Which occupied and virtual blocks of T1 and T2 matter: 10 electrons in 8 orbitals of the molecule OC1=CC1 with its C2–C3 bond stretched to 2.10 Å

The molecule C₃H₄O (SMILES OC1=CC1, with its heavy atoms numbered from the left), with its C2–C3 bond stretched from 1.30 to 2.10 Å. Bond lengths in Å: O–C2 1.27; C2–C4 1.51. We keep 10 electrons in 8 localized RHF/cc-pVDZ orbitals, and freeze the other 20. Filled in the mean field: 1 = σ(C2–C4), 2 = sp(O), 3 = π(O–C2), 4 = sp(C2), 5 = sp(C3). Empty: 6 = p(C3), 7 = π*(O–C2), 8 = σ*(C2–C4).

H = Σ h_pq E_pq + ½ Σ (pq|rs)(E_pq E_rs − δ_qr E_ps), where E_pq = a_p†a_q + b_p†b_q, and a and b annihilate up and down electrons. Our bounds are for this finite model, defined by these rounded integrals, with h_pq = h_qp, (pq|rs) = (qp|rs) = (rs|pq) and all others zero. Repulsion integrals under 10 were replaced by their mean field. All energies are in millihartree.
h11 = −4017, h22 = −4349, h33 = −4167, h44 = −3652, h55 = −2657, h66 = −2662, h77 = −3684, h88 = −3057, h12 = 66, h14 = −126, h15 = 16, h16 = −98, h18 = −386, h24 = −59, h25 = 2, h28 = −80, h34 = −2, h35 = 6, h37 = −107, h45 = −24, h46 = −162, h48 = 15, h56 = 144, h57 = −48, h67 = −37, h68 = −45, h78 = −3
(11|11) = 707, (11|22) = 266, (11|33) = 317, (11|44) = 425, (11|55) = 263, (11|66) = 313, (11|77) = 474, (11|88) = 631, (22|22) = 900, (22|33) = 663, (22|44) = 297, (22|55) = 141, (22|66) = 160, (22|77) = 395, (22|88) = 282, (33|33) = 682, (33|44) = 335, (33|55) = 156, (33|66) = 179, (33|77) = 446, (33|88) = 325, (44|44) = 623, (44|55) = 241, (44|66) = 292, (44|77) = 516, (44|88) = 440, (55|55) = 631, (55|66) = 537, (55|77) = 214, (55|88) = 253, (66|66) = 608, (66|77) = 258, (66|88) = 300, (77|77) = 583, (77|88) = 477, (88|88) = 619
(14|14) = 21, (16|16) = 14, (17|17) = 31, (18|18) = 148, (23|23) = 66, (27|27) = 18, (28|28) = 10, (37|37) = 90, (46|46) = 27, (47|47) = 63, (48|48) = 30, (56|56) = 72, (78|78) = 30
(11|15) = −11, (11|16) = 55, (11|18) = 15, (11|28) = −29, (11|37) = −63, (11|46) = 26, (11|48) = 40, (11|56) = −20, (11|57) = 10, (22|14) = −13, (22|16) = 13, (22|18) = 48, (22|28) = 63, (22|37) = 150, (22|46) = 27, (22|48) = −25, (22|56) = −10, (33|14) = −12, (33|16) = 17, (33|18) = 60, (33|28) = 31, (33|37) = 122, (33|46) = 32, (33|48) = −21, (33|56) = −11, (33|57) = 11, (44|14) = 24, (44|16) = 23, (44|18) = 101, (44|37) = −71, (44|46) = 75, (44|48) = −17, (44|56) = −31, (44|57) = 13, (55|14) = 18, (55|16) = −31, (55|18) = −16, (55|37) = −22, (55|46) = −47, (55|48) = 15, (55|57) = −20, (66|14) = 23, (66|16) = −35, (66|18) = −10, (66|28) = −10, (66|37) = −29, (66|46) = −49, (66|47) = −11, (66|48) = 19, (66|57) = −13, (77|12) = −11, (77|14) = 13, (77|16) = 33, (77|18) = 115, (77|37) = −50, (77|46) = 60, (77|56) = −21, (77|57) = 16, (77|68) = 14, (88|16) = 47, (88|18) = 12, (88|28) = −26, (88|37) = −61, (88|46) = 33, (88|48) = 27, (88|56) = −16
(12|18) = −12, (13|17) = −10, (13|78) = −10, (14|18) = 17, (14|48) = 13, (16|46) = 12, (17|47) = 25, (17|78) = 28, (18|37) = −22, (18|46) = 28, (18|48) = −17, (18|68) = 20, (23|27) = 32, (28|37) = 20, (34|47) = −19, (37|46) = −11, (45|56) = −11, (47|67) = 15, (47|78) = 20

We want the energy E of the lowest singlet to within 0.15, using only some blocks of the three-index conditions. A block takes each factor from one class of the mean field's orbitals: occupied (o), {1,2,3,4,5}; virtual (v), {6,7,8}. The variational 2-RDM (two-electron reduced density matrix) lower bound, or bootstrap, is a semidefinite program. Its unknowns are the one- and two-body moments (expectation values), and it minimizes ⟨H⟩ under conditions that the true state meets. The moments that it finds, the minimizer, need not be those of any state. They can be taken real, and averaged over spin rotations. We start with the sum rules ⟨N⟩ = 10, ⟨E_pq N⟩ = 10⟨E_pq⟩ and ⟨S²⟩ = 0, and with ⟨O†O⟩ ≥ 0 for every O that removes two electrons (the P condition), adds two (Q) or moves one (G). At each step we try further conditions, shortlist them, and from that list keep the cheapest that meets the target, or else the cheapest that gains at least half as much as the best. A new block can be a matrix of its own, or share one with other blocks, which adds the entries between them. If it joins the last matrix that we kept, we count only the rise in cost.

For orbital 1, say, α1 = a1†a1, β1 = b1†b1, α1′ = 1 − α1, n1 = E11, m1 = 2 − n1, and z1 projects on zero occupation. A configuration lists the number of electrons in each orbital. The upper bound comes from a trial state, here the lowest singlet eigenvector, at −21942.189. Its main configurations, with their weights rounded down, are 22222000 94.8%, 22220200 2.3%, 22202020 0.92%, 02222002 0.56%, 22022020 0.52%, 12212101 0.11%. Numbers are computed in floating point unless they are called proved. Proved bounds are rounded outwards. Unproved energies and gains can be off by 1 in their last digit, as we round them so that they add up. Working uses the printed numbers, an expectation value given without working uses the unrounded moments, and a 0 may be a small number rounded.

Step 1. P, Q and G give −21948.887, which leaves a gap of 6.698. We show a few of the moments, rounded, in units of 10⁻⁴. We mostly pick ones that differ a lot from the trial state's, or that a test below depends on.
moment | meaning | trial state | minimizer
m1m4 | holes in σ(C2–C4) times holes in sp(C2) | 26 | 179
m1n8 | holes in σ(C2–C4) times electrons in σ*(C2–C4) | 267 | 366
m4n6 | holes in sp(C2) times electrons in p(C3) | 58 | 511
m5n6 | holes in sp(C3) times electrons in p(C3) | 965 | 1168
n6n7 | electrons in p(C3) times electrons in π*(O–C2) | 27 | 493
E81² | a pair from σ(C2–C4) to σ*(C2–C4) | −1527 | −1718
E64n6 | an electron from sp(C2) to p(C3), times electrons in p(C3) | 6 | 90
Against the trial state, the minimizer changes the terms of H that move no electrons by +12.67. Among the others, it saves most on moving a pair from σ(C2–C4) to σ*(C2–C4) (−2.83), then an electron from sp(C2) to p(C3) (−2.41), then two electrons from σ(C2–C4) and sp(C2) to p(C3) and σ*(C2–C4) (−1.53).
With K = n6 + n7 + n8 electrons excited, ⟨K(K − 1)⟩/⟨K⟩ would be 1 for double excitations alone. It is 1.05 in the trial state and 2.09 in the minimizer, whose excitations come in larger bunches.

To find the numbered tests, we scan thousands of simple three-index inequalities at the minimizer, and pick a few that it breaks, favouring short ones with a large estimated gain.

Erdahl's T1 condition is ⟨O†O + OO†⟩ ≥ 0 for any sum O of products of three annihilators. The three-body terms cancel.
(1) This tests the amplitude for moving an electron from sp(C2) to p(C3) with the T1 operators u = a5a6b6, v = a4a5b6 and w = b4a5a6, writing (u,v) for ⟨u†v + vu†⟩.
(u,u) = ⟨α5α6β6 + α5′α6′β6′⟩ = ⟨α5′ − α5′α6 − α5′β6 + α6β6⟩ = 299 − 291 − 293 + 300 = 15
(v,v) = ⟨α4α5β6 + α4′α5′β6′⟩ = ⟨β6 + α4′α5′ − α4′β6 − α5′β6⟩ = 349 + 90 − 111 − 293 = 35
(w,w) = ⟨β4α5α6 + β4′α5′α6′⟩ = ⟨α6 + β4′α5′ − β4′α6 − α5′α6⟩ = 349 + 105 − 111 − 291 = 52
(u,v) = ⟨a6†a4α5′ − a6†a4β6⟩ = −1 − 45 = −46
(u,w) = ⟨−b6†b4α5′ + b6†b4α6⟩ = −(−7) + 45 = 52
(v,w) = ⟨−a4†b6†b4a6⟩ = −34
For O = 3u + v − w, (O,O) = 9(15) + 35 + 52 + 6(−46) − 6(52) − 2(−34) = −298, which is impossible. The trial state gives 60.

T2 is like T1, but for products of a creator followed by two annihilators.
(2) This tests the amplitude for moving a pair from σ(C2–C4) to sp(C2) with the T2 operators u = b4†a1a8, v = b1†a4a8 and w = b4†a4a8.
(u,u) = ⟨α1β4′α8 + α1′β4α8′⟩ = ⟨α1′ − α1′β4′ − α1′α8 + β4′α8⟩ = 99 − 47 − 97 + 43 = −2, which is already impossible
(v,v) = ⟨β1′α4α8 + β1α4′α8′⟩ = ⟨α4′ − β1′α4′ + β1′α8 − α4′α8⟩ = 207 − 47 + 86 − 44 = 202
(w,w) = ⟨α4β4′α8 + α4′β4α8′⟩ = ⟨α4′ − α4′β4′ − α4′α8 + β4′α8⟩ = 207 − 151 − 44 + 43 = 55
(u,v) = ⟨−a4†b4†b1a1⟩ = −56
(u,w) = ⟨−a4†a1 + a4†a1β4′ + a4†a1α8⟩ = −8 + (−18) + 9 = −17
(v,w) = ⟨b4†b1α4′ − b4†b1α8⟩ = −18 − 7 = −25
For O = 3u + v + w, (O,O) = 9(−2) + 202 + 55 + 6(−56) + 6(−17) + 2(−25) = −249, which is impossible. The trial state gives 35.

A condition's cost is its number of Lagrange multipliers: one for an equation or inequality, and r(r + 1)/2 for each spin block with r rows, which makes 6304 for P, Q and G. Its least eigenvalue is that of its matrix at the current minimizer, in the moments' units, with a row for each distinct product of operators. Its gain is the rise in the bound when we add it and solve again.
condition | cost | least eigenvalue | gain
T1 on ooo | 875 | 9487 | 0.000
T1 on oov | 3315 | −24 | 0.771
T1 on ovv | 1155 | −31 | 0.441
T1 on vvv | 37 | 9477 | 0.000
T2 on o†oo | 9150 | −29 | 0.243
T2 on o†ov | 14175 | −42 | 1.388
T2 on o†vv | 1155 | 9471 | 0.000
T2 on v†oo | 3315 | 9458 | 0.000
T2 on v†ov | 5130 | −26 | 0.287
T2 on v†vv | 423 | −15 | 0.027
We keep T1 on oov, and the gap falls to 5.927.

Step 2.
moment | meaning | trial state | minimizer
m1m4 | holes in σ(C2–C4) times holes in sp(C2) | 26 | 163
m4n6 | holes in sp(C2) times electrons in p(C3) | 58 | 465
m5n6 | holes in sp(C3) times electrons in p(C3) | 965 | 1136
n6n7 | electrons in p(C3) times electrons in π*(O–C2) | 27 | 468
E81² | a pair from σ(C2–C4) to σ*(C2–C4) | −1527 | −1684
⟨K(K − 1)⟩/⟨K⟩ is 2.07, against 1.05 in the trial state.

(3) This tests the amplitude for moving an electron from σ(C2–C4) to sp(C2) with the T2 operators u = b1†a1a8, v = b4†a1a8 and w = b7†a1a7.
(u,u) = ⟨α1β1′α8 + α1′β1α8′⟩ = ⟨α1′ − α1′β1′ − α1′α8 + β1′α8⟩ = 0
(v,v) = ⟨α1β4′α8 + α1′β4α8′⟩ = ⟨α1′ − α1′β4′ − α1′α8 + β4′α8⟩ = −3, which is already impossible
(w,w) = ⟨α1α7β7′ + α1′α7′β7⟩ = ⟨α7 − α1′α7 + α1′β7 − α7β7⟩ = 50
(u,v) = ⟨b4†b1α1′ − b4†b1α8⟩ = −7
(u,w) = ⟨−a8†b7†b1a7⟩ = 15
(v,w) = ⟨−a8†b7†b4a7⟩ = 18
For O = 3u + 3v − w, (O,O) = 9(0) + 9(−3) + 50 + 18(−7) − 6(15) − 6(18) = −301, which is impossible. The trial state gives 17.7.

(4) This tests the amplitude for moving an electron from sp(C2) to p(C3) with the T1 operators u = a5a6b6, v = b4a5a6 and w = b1a5a6.
(u,u) = ⟨α5α6β6 + α5′α6′β6′⟩ = ⟨α5′ − α5′α6 − α5′β6 + α6β6⟩ = 290 − 284 − 284 + 293 = 15
(v,v) = ⟨β4α5α6 + β4′α5′α6′⟩ = ⟨α6 + β4′α5′ − β4′α6 − α5′α6⟩ = 335 + 92 − 102 − 284 = 41
(w,w) = ⟨β1α5α6 + β1′α5′α6′⟩ = ⟨α6 + β1′α5′ − β1′α6 − α5′α6⟩ = 335 + 44 − 55 − 284 = 40
(u,v) = ⟨−b6†b4α5′ + b6†b4α6⟩ = −(−6) + 41 = 47
(u,w) = ⟨−b6†b1α5′ + b6†b1α6⟩ = −0 + 14 = 14
(v,w) = ⟨−b4†b1α5′ + b4†b1α6⟩ = −(−7) + (−20) = −13
For O = 3u − 2v − w, (O,O) = 9(15) + 4(41) + 40 − 12(47) − 6(14) + 4(−13) = −361, which is impossible. The trial state gives 67.

From here on we list a block on its own only if its least eigenvalue is negative, and among the six lowest for single blocks. We try only a few shared matrices: up to five that add a block to the last matrix that we kept and, from step 3, up to two that pair new blocks of the other type, T1 or T2. Where there are more to choose from, we compare their least eigenvalues, and favour low ones. We solve with 12 conditions, and list 7.
condition | cost | least eigenvalue | gain
T1 on ovv | 1155 | −23 | 0.347
T2 on o†oo | 9150 | −22 | 0.180
T2 on o†ov | 14175 | −28 | 1.099
T2 on v†ov | 5130 | −4.7 | 0.016
T1 on oov and ooo in one matrix | 4175 | −6.5 | 0.131
T1 on oov and ovv in one matrix | 4980 | −44 | 2.179
T1 on oov and vvv in one matrix | 667 | −26 | 0.290
The last addition has cut the gain of T2 on v†ov from 0.287 to 0.016. We keep T1 on oov and ovv in one matrix, and the gap falls to 3.748.

Step 3. The unit is now 10⁻⁵.
moment | meaning | trial state | minimizer
m1m4 | holes in σ(C2–C4) times holes in sp(C2) | 258 | 1211
m4m5 | holes in sp(C2) times holes in sp(C3) | 140 | 2145
n6n7 | electrons in p(C3) times electrons in π*(O–C2) | 272 | 2986
E41 | an electron from σ(C2–C4) to sp(C2) | 23 | 312
E81E64 | electrons from σ(C2–C4) to σ*(C2–C4) and from sp(C2) to p(C3) | −6787 | −8860
⟨K(K − 1)⟩/⟨K⟩ is 1.81, against 1.05 in the trial state.

(5) This tests the amplitude for moving an electron from σ(C2–C4) to sp(C2) with the T2 operators u = b1†a1a8, v = b4†a1a8 and w = b4†a4a8.
(u,u) = ⟨α1β1′α8 + α1′β1α8′⟩ = ⟨α1′ − α1′β1′ − α1′α8 + β1′α8⟩ = 846 − 706 − 820 + 699 = 19
(v,v) = ⟨α1β4′α8 + α1′β4α8′⟩ = ⟨α1′ − α1′β4′ − α1′α8 + β4′α8⟩ = 846 − 336 − 820 + 333 = 23
(w,w) = ⟨α4β4′α8 + α4′β4α8′⟩ = ⟨α4′ − α4′β4′ − α4′α8 + β4′α8⟩ = 1621 − 1229 − 319 + 333 = 406
(u,v) = ⟨b4†b1α1′ − b4†b1α8⟩ = 74 − 147 = −73
(u,w) = ⟨−a1†b4†b1a4⟩ = −67
(v,w) = ⟨−a4†a1 + a4†a1β4′ + a4†a1α8⟩ = −156 + (−133) + 154 = −135
For O = 2u + 2v + w, (O,O) = 4(19) + 4(23) + 406 + 8(−73) + 4(−67) + 4(−135) = −818, which is impossible. The trial state gives 214.

We solve with 12 conditions, and list 7.
condition | cost | least eigenvalue | gain
T2 on o†oo | 9150 | −76 | 0.055
T2 on o†ov | 14175 | −186 | 0.598
T2 on v†ov | 5130 | −54 | 0.020
T1 on oov, ovv and ooo in one matrix | 6125 | −451 | 1.145
T1 on oov, ovv and vvv in one matrix | 1042 | −186 | 0.293
T2 on o†ov and v†oo in one matrix | 30990 | −259 | 1.030
T2 on o†oo and v†ov in one matrix | 27780 | −218 | 0.812
We keep T1 on oov, ovv and ooo in one matrix, and the gap falls to 2.603.

Step 4.
moment | meaning | trial state | minimizer
z1 | σ(C2–C4) empty | 620 | 677
m4m5 | holes in sp(C2) times holes in sp(C3) | 140 | 1606
n6n7 | electrons in p(C3) times electrons in π*(O–C2) | 272 | 1917
E41 | an electron from σ(C2–C4) to sp(C2) | 23 | 312
E81E64 | electrons from σ(C2–C4) to σ*(C2–C4) and from sp(C2) to p(C3) | −6787 | −8433
Against the trial state, the minimizer changes the terms of H that move no electrons by +5.71. Among the others, it saves most on moving two electrons from σ(C2–C4) and sp(C2) to p(C3) and σ*(C2–C4) (−0.92), then a pair from σ(C2–C4) to σ*(C2–C4) (−0.88), then an electron from σ(C2–C4) to sp(C2) (−0.77).
⟨K(K − 1)⟩/⟨K⟩ is 1.63, against 1.05 in the trial state.

(6) This tests the amplitude for moving an electron from σ(C2–C4) to sp(C2) with the T2 operators u = b1†a1a4, v = b8†a4a8 and w = b4†a1a4.
(u,u) = ⟨α1β1′α4 + α1′β1α4′⟩ = ⟨β1′ − α1′β1′ + α1′α4′ − β1′α4′⟩ = 835 − 677 + 179 − 262 = 75
(v,v) = ⟨α4α8β8′ + α4′α8′β8⟩ = ⟨α8 − α4′α8 + α4′β8 − α8β8⟩ = 905 − 261 + 277 − 764 = 157
(w,w) = ⟨α1α4β4′ + α1′α4′β4⟩ = ⟨β4′ + α1′α4′ − α1′β4′ − α4′β4′⟩ = 1523 + 179 − 262 − 1123 = 317
(u,v) = ⟨a1†b8†b1a8⟩ = 114
(u,w) = ⟨−b4†b1 + b4†b1α1′ + b4†b1α4′⟩ = −156 + 99 + (−124) = −181
(v,w) = ⟨a8†b4†b8a1⟩ = 0
For O = 3u − 2v + w, (O,O) = 9(75) + 4(157) + 317 − 12(114) + 6(−181) − 4(0) = −834, which is impossible. The trial state gives 330.

We solve with 10 conditions, and list 6.
condition | cost | least eigenvalue | gain
T2 on o†oo | 9150 | −53 | 0.024
T2 on o†ov | 14175 | −141 | 0.356
T2 on v†ov | 5130 | −7.7 | 0.001
T1 on oov, ovv, ooo and vvv in one matrix | 1372 | −76 | 0.167
T2 on o†ov and v†oo in one matrix | 30990 | −164 | 0.532
T2 on o†oo and v†ov in one matrix | 27780 | −164 | 0.460
We keep T2 on o†ov, and the gap falls to 2.247.

Step 5.
moment | meaning | trial state | minimizer
m4m5 | holes in sp(C2) times holes in sp(C3) | 140 | 1487
m5n6 | holes in sp(C3) times electrons in p(C3) | 9648 | 10345
m5n7 | holes in sp(C3) times electrons in π*(O–C2) | 211 | 1650
n6n7 | electrons in p(C3) times electrons in π*(O–C2) | 272 | 1938
E81E64 | electrons from σ(C2–C4) to σ*(C2–C4) and from sp(C2) to p(C3) | −6787 | −8511
⟨K(K − 1)⟩/⟨K⟩ is 1.58, against 1.05 in the trial state.

(7) This tests the amplitude for moving an electron from sp(C2) to p(C3) with the T2 operators u = b4†a5a6, v = b4†a4a5 and w = b1†a4a5.
(u,u) = ⟨β4′α5α6 + β4α5′α6′⟩ = ⟨α5′ − β4′α5′ + β4′α6 − α5′α6⟩ = 2646 − 406 + 423 − 2588 = 75
(v,v) = ⟨α4β4′α5 + α4′β4α5′⟩ = ⟨β4′ − α4′β4′ + α4′α5′ − β4′α5′⟩ = 1519 − 1234 + 338 − 406 = 217
(w,w) = ⟨β1′α4α5 + β1α4′α5′⟩ = ⟨β1′ − β1′α4′ − β1′α5′ + α4′α5′⟩ = 838 − 306 − 169 + 338 = 701
(u,v) = ⟨−a6†a4β4′ + a6†a4α5′⟩ = −66 + (−79) = −145
(u,w) = ⟨a6†b1†b4a4⟩ = −41
(v,w) = ⟨−b4†b1 + b4†b1α4′ + b4†b1α5′⟩ = −89 + (−65) + 35 = −119
For O = 6u + 4v + w, (O,O) = 36(75) + 16(217) + 701 + 48(−145) + 12(−41) + 8(−119) = −1531, which is impossible. The trial state gives 2760.

We solve with 11 conditions, and list 5.
condition | cost | least eigenvalue | gain
T2 on o†ov and o†oo in one matrix | 31650 | −80 | 0.137
T2 on o†ov and o†vv in one matrix | 9030 | −16 | 0.032
T2 on o†ov and v†oo in one matrix | 16815 | −87 | 0.176
T2 on o†ov and v†ov in one matrix | 22005 | −52 | 0.182
T2 on o†ov and v†vv in one matrix | 5148 | −30 | 0.118
We keep T2 on o†ov and v†vv in one matrix, and the gap falls to 2.129.

Step 6.
moment | meaning | trial state | minimizer
m4m5 | holes in sp(C2) times holes in sp(C3) | 140 | 1603
m5n6 | holes in sp(C3) times electrons in p(C3) | 9648 | 10373
m5n7 | holes in sp(C3) times electrons in π*(O–C2) | 211 | 1808
n6n7 | electrons in p(C3) times electrons in π*(O–C2) | 272 | 2064
E81E64 | electrons from σ(C2–C4) to σ*(C2–C4) and from sp(C2) to p(C3) | −6787 | −8642
⟨K(K − 1)⟩/⟨K⟩ is 1.59, against 1.05 in the trial state.

(8) This tests the amplitude for moving an electron from sp(C2) to p(C3) with the T2 operators u = b4†a5a6, v = b1†a5a6 and w = b4†a4a5.
(u,u) = ⟨β4′α5α6 + β4α5′α6′⟩ = ⟨α5′ − β4′α5′ + β4′α6 − α5′α6⟩ = 2656 − 437 + 448 − 2594 = 73
(v,v) = ⟨β1′α5α6 + β1α5′α6′⟩ = ⟨α5′ − β1′α5′ + β1′α6 − α5′α6⟩ = 2656 − 166 + 204 − 2594 = 100
(w,w) = ⟨α4β4′α5 + α4′β4α5′⟩ = ⟨β4′ − α4′β4′ + α4′α5′ − β4′α5′⟩ = 1521 − 1223 + 364 − 437 = 225
(u,v) = ⟨b4†b1α5′ − b4†b1α6⟩ = 0 − (−49) = 49
(u,w) = ⟨−a6†a4β4′ + a6†a4α5′⟩ = −63 + (−90) = −153
(v,w) = ⟨a6†b4†b1a4⟩ = −6
For O = 2u − v + w, (O,O) = 4(73) + 100 + 225 − 4(49) + 4(−153) − 2(−6) = −179, which is impossible. The trial state gives 235.

We solve with 9 conditions, and list 4.
condition | cost | least eigenvalue | gain
T2 on o†ov, v†vv and o†oo in one matrix | 35475 | −91 | 0.236
T2 on o†ov, v†vv and o†vv in one matrix | 10380 | −15 | 0.048
T2 on o†ov, v†vv and v†oo in one matrix | 19110 | −228 | 0.411
T2 on o†ov, v†vv and v†ov in one matrix | 24840 | −58 | 0.298
We keep T2 on o†ov, v†vv and v†oo in one matrix, and the gap falls to 1.718.

Step 7. The unit is now 10⁻⁴.
moment | meaning | trial state | minimizer
m4m5 | holes in sp(C2) times holes in sp(C3) | 14 | 88
m5n7 | holes in sp(C3) times electrons in π*(O–C2) | 21 | 114
n6n7 | electrons in p(C3) times electrons in π*(O–C2) | 27 | 132
E64 | an electron from sp(C2) to p(C3) | −235 | −406
E81E64 | electrons from σ(C2–C4) to σ*(C2–C4) and from sp(C2) to p(C3) | −679 | −805
Against the trial state, the minimizer changes the terms of H that move no electrons by +4.78. Among the others, it saves most on moving two electrons from σ(C2–C4) and sp(C2) to p(C3) and σ*(C2–C4) (−0.71), then an electron from sp(C2) to p(C3) (−0.66), then a pair from σ(C2–C4) to σ*(C2–C4) (−0.42).
⟨K(K − 1)⟩/⟨K⟩ is 1.33, against 1.05 in the trial state.

We solve with 7 conditions, and list 3.
condition | cost | least eigenvalue | gain
T2 on o†ov, v†vv, v†oo and o†oo in one matrix | 46350 | −6.8 | 0.516
T2 on o†ov, v†vv, v†oo and o†vv in one matrix | 14205 | −2.9 | 0.116
T2 on o†ov, v†vv, v†oo and v†ov in one matrix | 32940 | −16 | 0.683
We keep T2 on o†ov, v†vv, v†oo and v†ov in one matrix, and the gap falls to 1.035.

We stop here, at our limit of seven steps.

T2′ extends T2 by letting each of its two squares add its own single annihilators, on any of the same orbitals, to O.
These seven additions cost 85793, and fall short of the target. Leaving out each matrix in turn would lose 0.125 and 1.568. For comparison, P, Q and G would leave 2.436 with all of T1 at a cost of 15792, or 0.160 with all of T2′ at a cost of 164856.

For the conditions that we kept, the Lagrange multipliers write H as a constant plus terms with nonnegative expectation values (a sum-of-squares certificate, too long to print). Rounding them and the trial state, checking in exact arithmetic and rounding the result outwards proves −21943.225 ≤ E ≤ −21942.189.
Evaluating the certificate in the trial state shows where the remaining gap is, rounded so as to add up: 0.008 in P, 0.107 in Q, 0.238 in G, 0.122 in T1 on oov, ovv and ooo in one matrix and 0.560 in T2 on o†ov, v†vv, v†oo and v†ov in one matrix.